An infinite GaS-type layer of BO, with a cell of 4.5 bohr and model ions

The sheet has two axes of 4.5 bohr at 120°, and each cell holds B at ±(0, 0, 1.5) and O at (1/3, 2/3, 2.85), (1/3, 2/3, −2.85), given as two fractions of those axes and a height z in bohr. The atoms are clamped model ions, with Z = 3, r_c = 0.9 for B, and Z = 6, r_c = 0.55 for O. They repel as point charges, and attract an electron by −Z[erf(2r/r_c + 2) + erf(2r/r_c − 2)]/2r. Electrons, N = 18 per cell, move in all of three-dimensional space with kinetic energy p²/2 and repulsion 1/r (atomic units). Bound the ground-state energy per cell, e, in the limit of large periodic supercells.

Bounds are rounded outwards (lower ones down, upper ones up). Gaps and percentages come from the printed numbers.

From below. Replace the repulsion by erf(r/s)/r with s = 1.1, which is smaller and has a positive Fourier transform. Its energy then lies above its tangent at any reference charge (Onsager). Neutralize each ion by Gaussian clouds ∝ exp(−r²/w²), with the charges B 1.6 (w = 1.9) + 1.4 (w = 2.2); O 3.4 (w = 1.1) + 2.6 (w = 1.6). The electrons become independent, and a cloud of charge q adds q erf(r/√(w² + s²))/r to its ion's potential, which makes it short-ranged:

r | 0.3 | 0.7 | 1 | 2 | 3
B | 1.2 | 0.29 | −0.49 | −0.33 | −0.068
O | 1.9 | −2.9 | −2.4 | −0.31 | −0.032

The constants per cell are −N/(s√π) = −9.232 for the electrons' self-energy, −22.109 for the clouds', and 6.145 from the leftover repulsions Σqq′ erfc(d/√(w² + w′² + s²))/d between sites at distance d. They come from these pairs, at unrounded d:

pair | d | number per cell | energy
B–O | 2.928 | 6 | 4.503
B–B | 3.000 | 1 | 0.510
B–B | 4.500 | 6 | 0.480
O–O | 4.500 | 6 | 0.218
B–O | 5.067 | 6 | 0.171
others | – | – | 0.263

Neumann walls can only lower the levels, so cut space at a centred slab of thickness 14. Outside it the potential exceeds −0.0025, so nothing there lies below the Fermi level, −0.0385. Each screened ion's potential is negative from the walls on, so adding its mirror images lowers the potential inside and makes it periodic. Those bands are certified with 2793 cosine and plane waves, where a Schur complement for the others costs 0.0041, and on 121 k-points, where concavity in k costs 0.064. With both allowances they sum to at least −9.531, and the occupied ones, with all but the farthest waves' part of that complement, are:

band | parity | near k = 0 | sampled range | electrons | energy
1 | even in z | −1.295 | −1.295 to −1.180 | 2 | −2.444
2 | odd in z | −1.282 | −1.282 to −1.172 | 2 | −2.424
3 | even in z | −0.594 | −0.615 to −0.535 | 2 | −1.139
4 | odd in z | −0.367 | −0.570 to −0.340 | 2 | −0.952
5 | even in z | −0.128 | −0.481 to −0.128 | 2 | −0.774
6 | odd in z | −0.108 | −0.443 to −0.108 | 2 | −0.604
7 | even in z | −0.119 | −0.359 to −0.119 | 2 | −0.536
8 | odd in z | −0.108 | −0.270 to −0.108 | 2 | −0.424
9 | even in z | −0.119 | −0.151 to −0.039 | 2 | −0.169
The energies total −9.466. Concavity, the farthest waves and rounding take off another 0.065.

From above. Take Bloch orbitals that vanish on the walls (2684 waves, periodic parts frozen around each of 36 k-points). Confining the electric field to the slab can only raise its energy (Thomson), which bounds the electrostatics by an Ewald sum over mirror images, whose cores only repel. The freezing damps exchange at separation r by no more than a factor 1 − (r/12)², and what lies beyond is negative and dropped.

trial state | kinetic | ions and Hartree ≤ | exchange ≤ | e ≤ | time
unpolarized | 15.599 | −35.813 | −7.098 | −27.31 | 112 s

The lower bound depends on the clouds as follows, each with its own s. The sums list the three constants in the order above, and gaps are relative to the trial state's exchange energy.

clouds | s | constants + bands | e ≥ | gap to −27.31, over 7.098 | time
points (w = 0) | 1.8 | −5.642 − 28.209 + 0.872 − 7.343 | −40.33 | 183% | 17 s
B 3 (w = 2); O 6 (w = 1.3) | 1.1 | −9.232 − 22.307 + 5.645 − 8.836 | −34.73 | 105% | 22 s
B 1.6 (w = 1.9) + 1.4 (w = 2.2); O 3.4 (w = 1.1) + 2.6 (w = 1.6) | 1.1 | −9.232 − 22.109 + 6.145 − 9.531 | −34.73 | 105% | 17 s

At fixed clouds, s trades two losses, measured here in the best trial state: the dropped repulsion erfc(r/s)/r, mirror images included, and the energy of the density's fluctuations about its mean.

s | dropped repulsion | fluctuations | constants + bands | e ≥
0.5 | 0.611 | 13.7 | −20.311 − 24.697 + 4.734 − 3.352 | −43.63
0.77 | 1.50 | 7.16 | −13.189 − 23.662 + 5.224 − 5.122 | −36.75
1.1 | 3.15 | 3.91 | −9.232 − 22.109 + 6.145 − 9.531 | −34.73
1.4 | 5.16 | 2.52 | −7.254 − 20.602 + 7.325 − 15.100 | −35.64
1.7 | 7.63 | 1.74 | −5.974 − 19.120 + 8.877 − 21.454 | −37.68

The walls can also be moved in. The spreads are the electrons' uncertified rms z.

slab | potential outside ≥ | e ≥ (Neumann) | spread | e ≤ (Dirichlet) | spread
11 | −0.090 | −34.87 | some at the floor | −27.09 | 2.67
12 | −0.029 | −34.77 | 2.72 | −27.23 | 2.69
14 | −0.0025 | −34.73 | 2.71 | −27.31 | 2.72

So −34.73 ≤ e ≤ −27.31, a gap of 0.412 per electron. Per cell it is 105% of the trial exchange energy and 27% of the upper bound's size. Narrowing the slab to 11 costs 0.14 below and 0.22 above, and there the proved floor outside, which is not sharp, limits the Fermi level. At s = 1.1 the two losses make up 42.5% and 52.7% of the gap, and the band sum's allowances 0.9%, which leaves 3.9% for the rest.